Raising a lower bound one three-body moment at a time: one C=N bond of the molecule N=C[SiH3]

The molecule CH₅NSi (SMILES N=C[SiH3]). Bond lengths in Å: N–C 1.26. We keep 4 electrons in 4 atom-centred combinations of RHF/def2-SVP orbitals, and freeze the other 28. They are 1 = sp(N→C), 2 = sp(C→N), 3 = p(N), 4 = p(C).

Let a_p and b_p remove an up and a down electron from orbital p, and E_pq = a_p†a_q + b_p†b_q. Then H = Σ h_pq E_pq + ½ Σ (pq|rs) (E_pq E_rs − δ_qr E_ps) is defined by these rounded integrals, with h_pq = h_qp and (pq|rs) = (qp|rs) = (rs|pq). Any others are set to zero. That can drop small repulsion integrals, apart from their mean field, which we add to h. With that and the rounding, this H is only a model of the active space. Energies are in millihartree.
h11 = −2394, h22 = −1997, h33 = −1986, h44 = −1729, h12 = −737, h34 = −140
(11|11) = 1014, (11|22) = 598, (11|33) = 732, (11|44) = 433, (22|22) = 822, (22|33) = 447, (22|44) = 623, (33|33) = 713, (33|44) = 359, (44|44) = 614
(12|12) = 19, (13|13) = 86, (14|14) = 3, (23|23) = 5, (24|24) = 77, (34|34) = 7
(11|12) = 21, (11|34) = −11, (22|12) = 34, (22|34) = −7, (33|34) = −17, (44|12) = 7, (44|34) = −14
(12|34) = 7, (13|14) = 6, (13|23) = 7, (13|24) = 25, (14|23) = 3, (14|24) = 4, (23|24) = 10

E₀ is the lowest energy of this finite-basis H for N↑ = 2 up and N↓ = 2 down electrons. Write u_p = a_p†a_p and d_p = b_p†b_p for the occupations. ⟨H⟩ is linear in the moments, the expectation values of normal-ordered products, which make up the reduced density matrices (RDMs). As H is real, we can take the state to be real, so that a product and its adjoint have the same moment. We also average every state over exchanging up and down, so that ⟨d1⟩ = ⟨u1⟩ and so on. Minimizing ⟨H⟩ over all values of the moments that meet a chosen set of necessary conditions is a semidefinite program, and gives a lower bound (the variational 2-RDM method, or bootstrap).

The N-representability conditions that we impose are:
- Sum rules: ⟨(N↑ − 2)X⟩ = ⟨(N↓ − 2)X⟩ = 0, where X is 1, a_p†a_q or b_p†b_q.
- Products of occupations have the moments of some probability distribution over determinants. Any other moment has the box bounds ±0.5.
- The square O†O has ⟨O†O⟩ ≥ 0 for every real combination O of the operators in a chosen basis, so that their moment matrix ⟨A†B⟩ is positive semidefinite. It has a block for each way of changing N↑ and N↓, up to exchanging them: a†a (with b†b and 1), a†b, aa, ba, a†a†, a†b†, a and a†. Complete blocks give the P (pair), Q (hole pair) and G (particle–hole) conditions.

This H is small enough to diagonalize, so we do that first. To make a trial state, we take the main kets of the exact lowest state, and optimize and round their amplitudes. This trial state, which we don't normalize, gives an upper bound. In its kets, pq creates the singlet pair a_p†b_q† + a_q†b_p†, and pp creates a_p†b_p†.
ψ = 50|11 34⟩ + 50|12 34⟩ + 38|12 33⟩ + 37|22 34⟩ + 36|11 44⟩ + 36|22 33⟩ + 32|11 33⟩ + 28|12 44⟩ + 18|22 44⟩ + 4|13 24⟩
Its energy is U ≈ −6512.001, and its correlation energy, counted from the determinant of its most occupied natural orbitals, is 54. The orbitals hold 1.12, 0.88, 1.08 and 0.92 electrons. By the gap we mean U minus the lower bound, and by a gain or loss a rise or fall of the lower bound.

Let T be a product that moves one or two electrons, and let Π project on a pattern of occupations of some spin orbitals that T leaves alone, its spectators. The Cauchy–Schwarz inequality gives |⟨ΠT⟩| ≤ √(⟨ΠT†T⟩⟨ΠTT†⟩), which is the condition from a 2×2 moment matrix. For T = a1†a2, say, T†T = u2(1 − u1) and TT† = u1(1 − u2). So the right side has the probabilities of the determinants that ΠT acts on and leads to, and our distribution gives both. With one spectator for a T that moves two electrons, or two for a T that moves one, the left sides for all the patterns share a single new three-body moment z: the average of T times the spectators' occupations. Each confines z to an interval, and if the intervals don't meet, the minimizer is ruled out.

We start with these operators in the basis:
Complete blocks: aa, ba, a†a†, a†b†
We also impose all these inequalities whose left sides have only one- and two-body moments: those with no spectator, and with one for a T that moves one electron, leaving out any whose ΠT vanishes on every determinant. The bound is then −6592.6.

At each step we add one three-body moment with its inequalities. A candidate's conflict is the highest lower end of its intervals minus the lowest upper end, which is never positive in a true state. We work it out for every new moment whose patterns can all occur. Where it is positive, we shortlist the moments with the largest conflicts, the best by a cheap score that uses ψ, and a few at random. We try each candidate by solving again, and keep the best. Those that we show or work through are picked afterwards: the winner, and a random sample of the others. Choices are made before rounding, and ties or very near ties are broken arbitrarily. Gains, losses and computed bounds follow from the rounded gaps, so a very small gain or loss shows as zero. Moments, matrix entries, weights and other diagnostics are each rounded from unrounded values, so they can disagree in the last digits, or show as zero when small. Numbers are computed in floating point unless they are called proved. Proved bounds are rounded outwards, and the windows between them come from the printed numbers, as do percentages. By the minimizer we mean the optimal moments, taken near their analytic centre if they aren't unique.

Step 1. The gap is 80.6. We try 19 candidates, and show 10.
The off-diagonal moments that lower the minimizer's energy most, relative to ψ, are ⟨a3†a4⟩ = 0.473 (0.462 in ψ; coefficient −560 in ⟨H⟩, counting every term with this moment) and ⟨a1†a4†a3a2⟩ = 0.32 (0.25 in ψ; coefficient −72 in ⟨H⟩).
The minimizer's likeliest determinants, leaving out mirror images, have these probabilities (and in ψ): u1u4d1d4 0.15 (0.051), u1u4d2d3 0.15 (0.083), u1u3d2d4 0.15 (0.10), u2u3d2d3 0.14 (0.051), u1u3d1d4 0.036 (0.10), u1u3d2d3 0.026 (0.057).
(a) Take T = a1†a2 and z = ⟨u3d3T⟩. The minimizer has ⟨T⟩ = 0.476 (0.490 in ψ; coefficient −2948 in ⟨H⟩), ⟨u3T⟩ = 0.254 (0.265 in ψ; coefficient −28 in ⟨H⟩) and ⟨d3T⟩ = 0.254 (0.267 in ψ; coefficient 0 in ⟨H⟩).
For u3 = 1 and d3 = 1, |z| ≤ √(0.161 × 0.0261) = 0.065.
For u3 = 1 and d3 = 0, |⟨u3T⟩ − z| ≤ √(0.1472 × 0.183) = 0.164, so 0.090 ≤ z ≤ 0.418.
For u3 = 0 and d3 = 1, |⟨d3T⟩ − z| ≤ √(0.1472 × 0.183) = 0.164, so 0.090 ≤ z ≤ 0.418.
For u3 = 0 and d3 = 0, |⟨T⟩ − ⟨u3T⟩ − ⟨d3T⟩ + z| ≤ √(0 × 0.15) = 0.000, so 0.032 ≤ z ≤ 0.032.
The conflict is 0.058, and adding z gains 41.4.
(b) Take T = a1†a2 and z = ⟨u4d2T⟩. The minimizer has ⟨T⟩ = 0.476 (0.490 in ψ; coefficient −2948 in ⟨H⟩), ⟨u4T⟩ = 0.222 (0.2250 in ψ; coefficient 12 in ⟨H⟩) and ⟨d2T⟩ = 0.208 (0.214 in ψ; coefficient 136 in ⟨H⟩).
For u4 = 1 and d2 = 1, |z| ≤ √(0.00000005 × 0.15) = 0.000.
For u4 = 1 and d2 = 0, |⟨u4T⟩ − z| ≤ √(0.1472 × 0.188) = 0.166, so 0.056 ≤ z ≤ 0.388.
For u4 = 0 and d2 = 1, |⟨d2T⟩ − z| ≤ √(0.1352 × 0.173) = 0.153, so 0.055 ≤ z ≤ 0.361.
For u4 = 0 and d2 = 0, |⟨T⟩ − ⟨u4T⟩ − ⟨d2T⟩ + z| ≤ √(0.173 × 0.0355) = 0.078, so −0.124 ≤ z ≤ 0.032.
The conflict is 0.056, and adding z gains 35.3.
Other candidates:
T | spectators | conflict | gain
a1†a2 | u3, d1 | 0.056 | 35.3
a1†a2 | u3, d2 | 0.056 | 35.3
a1†a2 | u3, d4 | 0.058 | 41.4
a1†a2 | u4, d4 | 0.058 | 41.4
a1†a2 | d1, d3 | 0.056 | 35.3
a1†a3†a4a2 | d4 | 0.11 | 36.0
a1†b3†b4a2 | u3 | 0.11 | 39.8
a3†b3†b4a4 | u1 | 0.11 | 27.3
We keep T = a1†a2 with spectators u3 and d3.

Step 2. The gap is 39.2. We try 18 candidates, and show 8.
(a) Take T = a1†a2 and z = ⟨d2d3T⟩. The minimizer has ⟨T⟩ = 0.4792 (0.490 in ψ; coefficient −2948 in ⟨H⟩), ⟨d2T⟩ = 0.2063 (0.214 in ψ; coefficient 136 in ⟨H⟩) and ⟨d3T⟩ = 0.2627 (0.267 in ψ; coefficient 0 in ⟨H⟩).
For d2 = 1 and d3 = 1, |z| ≤ √(0.1074 × 0.1699) = 0.1351.
For d2 = 1 and d3 = 0, |⟨d2T⟩ − z| ≤ √(0.02888 × 0.1429) = 0.0642, so 0.1421 ≤ z ≤ 0.2705.
For d2 = 0 and d3 = 1, |⟨d3T⟩ − z| ≤ √(0.1751 × 0.08612) = 0.1228, so 0.1399 ≤ z ≤ 0.3855.
For d2 = 0 and d3 = 0, |⟨T⟩ − ⟨d2T⟩ − ⟨d3T⟩ + z| ≤ √(0.1376 × 0.1522) = 0.1447, so −0.1549 ≤ z ≤ 0.1345.
The conflict is 0.0076, and adding z gains 8.0.
(b) Take T = a1†b2†b4a3 and z = ⟨d1T⟩. The minimizer has ⟨T⟩ = 0.0091 (0.000 in ψ; coefficient 100 in ⟨H⟩).
For d1 = 1, |z| ≤ √(0.14 × 0) = 0.0000.
For d1 = 0, |⟨T⟩ − z| ≤ √(0 × 0.14) = 0.0000, so 0.0091 ≤ z ≤ 0.0091.
The conflict is 0.0091, and adding z gains 0.1.
Other candidates:
T | spectators | conflict | gain
a1†a2 | u4, d1 | 0.0068 | 6.7
a1†a2 | d1, d4 | 0.0076 | 8.0
a1†a2 | d2, d4 | 0.0076 | 8.0
a2†b3†b2a3 | u1 | 0.052 | 3.1
a1†b4†b2a3 | d1 | 0.048 | 2.7
a2†b4†b2a4 | u3 | 0.039 | 3.7
We keep T = a1†a2 with spectators d2 and d3.

Step 3. The gap is 31.2. We try 17 candidates, and show 9.
Off the diagonal, the energy is lowered most by ⟨a1†b3†b1a3⟩ = −0.045 (−0.014 in ψ; coefficient 172 in ⟨H⟩), ⟨a2†b4†b2a4⟩ = −0.045 (−0.014 in ψ; coefficient 154 in ⟨H⟩), ⟨a3†a4⟩ = 0.470 (0.462 in ψ; coefficient −560 in ⟨H⟩) and ⟨a1†a4†a3a2⟩ = 0.29 (0.25 in ψ; coefficient −72 in ⟨H⟩).
Take T = a1†b3†b4a2 and z = ⟨u4T⟩. The minimizer has ⟨T⟩ = 0.213 (0.201 in ψ; coefficient 28 in ⟨H⟩).
For u4 = 1, |z| ≤ √(0.0316 × 0.198) = 0.079.
For u4 = 0, |⟨T⟩ − z| ≤ √(0.154 × 0.0756) = 0.108, so 0.105 ≤ z ≤ 0.321.
The conflict is 0.026, and adding z gains 7.7.
Other candidates:
T | spectators | conflict | gain
a1†b2†b4a3 | d3 | 0.022 | 0.6
a2†b2†b4a3 | u4 | 0.0026 | 0.1
a1†b3†b1a3 | u2 | 0.045 | 5.2
a2†b3†b2a3 | u1 | 0.052 | 4.2
a2†b3†b2a3 | u4 | 0.052 | 4.2
a1†b4†b2a3 | u4 | 0.045 | 3.4
a1†b4†b2a3 | d1 | 0.045 | 3.3
a2†b4†b2a4 | u1 | 0.045 | 5.1
We keep T = a1†b3†b4a2 with spectator u4.

Step 4. The gap is 23.48. We try 18 candidates, and show 9.
The minimizer's likeliest determinants, leaving out mirror images, have these probabilities (and in ψ): u1u4d2d3 0.13 (0.083), u1u3d2d4 0.11 (0.10), u2u3d2d3 0.090 (0.051), u1u4d1d4 0.088 (0.051), u1u3d1d4 0.066 (0.10), u1u3d2d3 0.049 (0.057), u1u3d1d3 0.035 (0.040).
(a) Take T = a1†b2†b3a4 and z = ⟨d1T⟩. The minimizer has ⟨T⟩ = 0.038 (0.00 in ψ; coefficient 12 in ⟨H⟩).
For d1 = 1, |z| ≤ √(0.11 × 0) = 0.000.
For d1 = 0, |⟨T⟩ − z| ≤ √(0 × 0.11) = 0.000, so 0.038 ≤ z ≤ 0.038.
The conflict is 0.038, and adding z gains 1.78.
(b) Take T = a1†b2†b4a3 and z = ⟨d3T⟩. The minimizer has ⟨T⟩ = 0.038 (0.00 in ψ; coefficient 100 in ⟨H⟩).
For d3 = 1, |z| ≤ √(0 × 0.13) = 0.000.
For d3 = 0, |⟨T⟩ − z| ≤ √(0.13 × 0) = 0.000, so 0.038 ≤ z ≤ 0.038.
The conflict is 0.038, and adding z gains 1.62.
Other candidates:
T | spectators | conflict | gain
a1†a2 | d1, d2 | 0.00048 | 0.02
a1†b1†b3a3 | u2 | 0.023 | 1.63
a1†b2†b3a4 | u3 | 0.038 | 1.70
a2†b2†b4a4 | u1 | 0.023 | 1.30
a2†b2†b4a4 | u3 | 0.023 | 1.30
a1†b3†b1a3 | u4 | 0.021 | 0.26
a2†b4†b2a4 | u3 | 0.021 | 0.27
We keep T = a1†b2†b3a4 with spectator d1.

Step 5. The gap is 21.70. We try 17 candidates, and show 10.
Off the diagonal, the energy is lowered most by ⟨a3†a4⟩ = 0.470 (0.462 in ψ; coefficient −560 in ⟨H⟩), ⟨a1†a4†a3a2⟩ = 0.29 (0.25 in ψ; coefficient −72 in ⟨H⟩), ⟨a1†b3†b1a3⟩ = −0.021 (−0.014 in ψ; coefficient 172 in ⟨H⟩) and ⟨a2†b4†b2a4⟩ = −0.021 (−0.014 in ψ; coefficient 154 in ⟨H⟩).
(a) Take T = a1†a2 and z = ⟨u3d2T⟩. The minimizer has ⟨T⟩ = 0.4822 (0.490 in ψ; coefficient −2948 in ⟨H⟩), ⟨u3T⟩ = 0.2676 (0.2651 in ψ; coefficient −28 in ⟨H⟩) and ⟨d2T⟩ = 0.2086 (0.214 in ψ; coefficient 136 in ⟨H⟩).
For u3 = 1 and d2 = 1, |z| ≤ √(0.1055 × 0.1563) = 0.1284.
For u3 = 1 and d2 = 0, |⟨u3T⟩ − z| ≤ √(0.1798 × 0.1017) = 0.1352, so 0.1324 ≤ z ≤ 0.4028.
For u3 = 0 and d2 = 1, |⟨d2T⟩ − z| ≤ √(0.04220 × 0.1426) = 0.0776, so 0.1310 ≤ z ≤ 0.2862.
For u3 = 0 and d2 = 0, |⟨T⟩ − ⟨u3T⟩ − ⟨d2T⟩ + z| ≤ √(0.1192 × 0.1525) = 0.1348, so −0.1408 ≤ z ≤ 0.1288.
The conflict is 0.0040, and adding z gains 1.47.
(b) Take T = a3†a4 and z = ⟨u1d3T⟩. The minimizer has ⟨T⟩ = 0.4697 (0.462 in ψ; coefficient −560 in ⟨H⟩), ⟨u1T⟩ = 0.2647 (0.258 in ψ; coefficient −68 in ⟨H⟩) and ⟨d3T⟩ = 0.2645 (0.259 in ψ; coefficient −68 in ⟨H⟩).
For u1 = 1 and d3 = 1, |z| ≤ √(0.2000 × 0.08157) = 0.1277.
For u1 = 1 and d3 = 0, |⟨u1T⟩ − z| ≤ √(0.09512 × 0.1765) = 0.1296, so 0.1351 ≤ z ≤ 0.3943.
For u1 = 0 and d3 = 1, |⟨d3T⟩ − z| ≤ √(0.1253 × 0.1365) = 0.1308, so 0.1337 ≤ z ≤ 0.3953.
For u1 = 0 and d3 = 0, |⟨T⟩ − ⟨u1T⟩ − ⟨d3T⟩ + z| ≤ √(0.03608 × 0.1488) = 0.0733, so −0.0138 ≤ z ≤ 0.1328.
The conflict is 0.0074, and adding z gains 1.12.
Other candidates:
T | spectators | conflict | gain
a1†a2 | u4, d1 | 0.0039 | 1.46
a1†a2 | u4, d2 | 0.0039 | 1.47
a3†a4 | u2, d4 | 0.0074 | 1.11
a1†b3†b1a3 | u2 | 0.021 | 0.32
a1†b3†b1a3 | u4 | 0.021 | 0.32
a1†b3†b1a4 | u3 | 0.0032 | 0.05
a1†b4†b1a4 | u2 | 0.013 | 0.12
a2†b4†b2a4 | u3 | 0.021 | 0.32
We keep T = a1†a2 with spectators u3 and d2.

Step 6. The gap is 20.23. We try 17 candidates, and show 11.
(a) Take T = a3†a4 and z = ⟨u1d4T⟩. The minimizer has ⟨T⟩ = 0.4663 (0.462 in ψ; coefficient −560 in ⟨H⟩), ⟨u1T⟩ = 0.2607 (0.2578 in ψ; coefficient −68 in ⟨H⟩) and ⟨d4T⟩ = 0.2018 (0.2029 in ψ; coefficient −56 in ⟨H⟩).
For u1 = 1 and d4 = 1, |z| ≤ √(0.08593 × 0.1945) = 0.1293.
For u1 = 1 and d4 = 0, |⟨u1T⟩ − z| ≤ √(0.1945 × 0.07887) = 0.1239, so 0.1368 ≤ z ≤ 0.3846.
For u1 = 0 and d4 = 1, |⟨d4T⟩ − z| ≤ √(0.03728 × 0.1380) = 0.0717, so 0.1301 ≤ z ≤ 0.2735.
For u1 = 0 and d4 = 0, |⟨T⟩ − ⟨u1T⟩ − ⟨d4T⟩ + z| ≤ √(0.1380 × 0.1328) = 0.1354, so −0.1392 ≤ z ≤ 0.1316.
The conflict is 0.0075, and adding z gains 1.04.
(b) Take T = a2†b4†b2a4 and z = ⟨u1T⟩. The minimizer has ⟨T⟩ = −0.0191 (−0.014 in ψ; coefficient 154 in ⟨H⟩).
For u1 = 1, |z| ≤ √(0.13 × 0) = 0.0000.
For u1 = 0, |⟨T⟩ − z| ≤ √(0 × 0.13) = 0.0000, so −0.0191 ≤ z ≤ −0.0191.
The conflict is 0.0191, and adding z gains 0.51.
Other candidates:
T | spectators | conflict | gain
a3†a4 | u2, d4 | 0.0076 | 1.04
a3†a4 | d1, d3 | 0.0077 | 1.34
a3†a4 | d1, d4 | 0.0077 | 1.34
a3†a4 | d2, d3 | 0.0077 | 1.35
a3†a4 | d2, d4 | 0.0077 | 1.34
a1†b1†b3a3 | u2 | 0.00028 | 0.00
a1†b3†b1a3 | u4 | 0.019 | 0.51
a1†b3†b2a4 | d4 | 0.0019 | 0.01
a1†b4†b1a4 | u3 | 0.015 | 0.26
We keep T = a3†a4 with spectators d2 and d3.

Step 7. The gap is 18.88. We try 17 candidates, and show 11.
Off the diagonal, the energy is lowered most by ⟨a1†a4†a3a2⟩ = 0.274 (0.246 in ψ; coefficient −72 in ⟨H⟩), ⟨a1†b1†b3a3⟩ = −0.009 (0.000 in ψ; coefficient 172 in ⟨H⟩), ⟨a2†b2†b4a4⟩ = −0.009 (0.000 in ψ; coefficient 154 in ⟨H⟩) and ⟨a3†a4⟩ = 0.4636 (0.4620 in ψ; coefficient −560 in ⟨H⟩).
The minimizer's likeliest determinants, leaving out mirror images, have these probabilities (and in ψ): u1u4d2d3 0.13 (0.083), u1u3d2d4 0.13 (0.10), u2u3d2d3 0.10 (0.051), u1u4d1d4 0.10 (0.051), u1u3d1d4 0.062 (0.10), u1u3d1d3 0.046 (0.040), u1u3d2d3 0.035 (0.057).
(a) Take T = a1†b4†b2a3 and z = ⟨u4T⟩. The minimizer has ⟨T⟩ = 0.0116 (0.01134 in ψ; coefficient 100 in ⟨H⟩).
For u4 = 1, |z| ≤ √(0 × 0.10) = 0.0000.
For u4 = 0, |⟨T⟩ − z| ≤ √(0.10 × 0) = 0.0000, so 0.0116 ≤ z ≤ 0.0116.
The conflict is 0.0116, and adding z gains 0.17.
(b) Take T = a1†b4†b2a3 and z = ⟨d3T⟩. The minimizer has ⟨T⟩ = 0.0116 (0.01134 in ψ; coefficient 100 in ⟨H⟩).
For d3 = 1, |z| ≤ √(0.10 × 0) = 0.0000.
For d3 = 0, |⟨T⟩ − z| ≤ √(0 × 0.10) = 0.0000, so 0.0116 ≤ z ≤ 0.0116.
The conflict is 0.0116, and adding z gains 0.17.
Other candidates:
T | spectators | conflict | gain
a1†b1†b3a3 | u4 | 0.0056 | 0.27
a2†b2†b4a4 | u1 | 0.0055 | 0.22
a1†b3†b1a3 | u2 | 0.017 | 0.35
a2†b3†b2a4 | u3 | 0.00041 | 0.00
a2†b3†b2a4 | d4 | 0.0019 | 0.03
a1†b4†b1a4 | u2 | 0.014 | 0.22
a1†b4†b2a3 | d1 | 0.012 | 0.17
a2†b4†b2a4 | u1 | 0.017 | 0.34
a2†b4†b2a4 | u3 | 0.017 | 0.34
We keep T = a1†b3†b1a3 with spectator u2.

Step 8. The gap is 18.53. We try 12 candidates, and show 8.
(a) Take T = a1†b1†b3a3 and z = ⟨u2T⟩. The minimizer has ⟨T⟩ = −0.0084 (0.000 in ψ; coefficient 172 in ⟨H⟩).
For u2 = 1, |z| ≤ √(0.096 × 0.000070) = 0.0026.
For u2 = 0, |⟨T⟩ − z| ≤ √(0.000063 × 0.097) = 0.0025, so −0.0109 ≤ z ≤ −0.0059.
The conflict is 0.0033, and adding z gains 0.24.
(b) Take T = a2†b2†b4a3 and z = ⟨d1T⟩. The minimizer has ⟨T⟩ = −0.0101 (0.000 in ψ; coefficient 40 in ⟨H⟩).
For d1 = 1, |z| ≤ √(0.062 × 0.000070) = 0.0021.
For d1 = 0, |⟨T⟩ − z| ≤ √(0.000063 × 0.015) = 0.0010, so −0.0111 ≤ z ≤ −0.0091.
The conflict is 0.0070, and adding z gains 0.05.
Other candidates:
T | spectators | conflict | gain
a1†b1†b3a3 | u4 | 0.0033 | 0.24
a1†b2†b3a3 | u2 | 0.0064 | 0.08
a1†b2†b3a3 | u4 | 0.0064 | 0.08
a1†b2†b3a3 | d4 | 0.0064 | 0.08
a2†b2†b4a3 | u4 | 0.0070 | 0.05
a2†b2†b4a4 | u3 | 0.0033 | 0.14
We keep T = a1†b1†b3a3 with spectator u2.

With 8 three-body moments, the bound is −6530.29 and the gap is 18.29. We stop here, because our limited search finds no candidate that gains much, though a wider one might. This is what each of the earlier moments is now worth:
T | spectators | gain when added | loss if removed now
a1†a2 | u3, d3 | 41.4 | 0.00
a1†a2 | d2, d3 | 8.0 | 2.40
a1†b3†b4a2 | u4 | 7.7 | 1.18
a1†b2†b3a4 | d1 | 1.78 | 0.12
a1†a2 | u3, d2 | 1.47 | 2.89
a3†a4 | d2, d3 | 1.35 | 1.43
a1†b3†b1a3 | u2 | 0.35 | 0.32
Adding all the 232 other such moments whose patterns can all occur would leave a gap of 18.06.
For comparison, complete P, Q and G conditions with our distribution over determinants but none of these inequalities would leave a gap of 2.071. Adding the T1 and T2 conditions as well, ⟨O†O + OO†⟩ ≥ 0 for every cubic O, would leave 0.724.

The sum-of-squares certificate for the conditions that we chose, rounded to rational numbers and verified in exact arithmetic, proves E₀ ≥ −6530.29.

With the trial state, we have proved −6530.29 ≤ E₀ ≤ −6512.00, a window of 18.29, or 34% of ψ's correlation energy. Our earlier diagonalization gave E₀ ≈ −6512.72, so the lower bound is off by 17.57 and the upper by 0.72.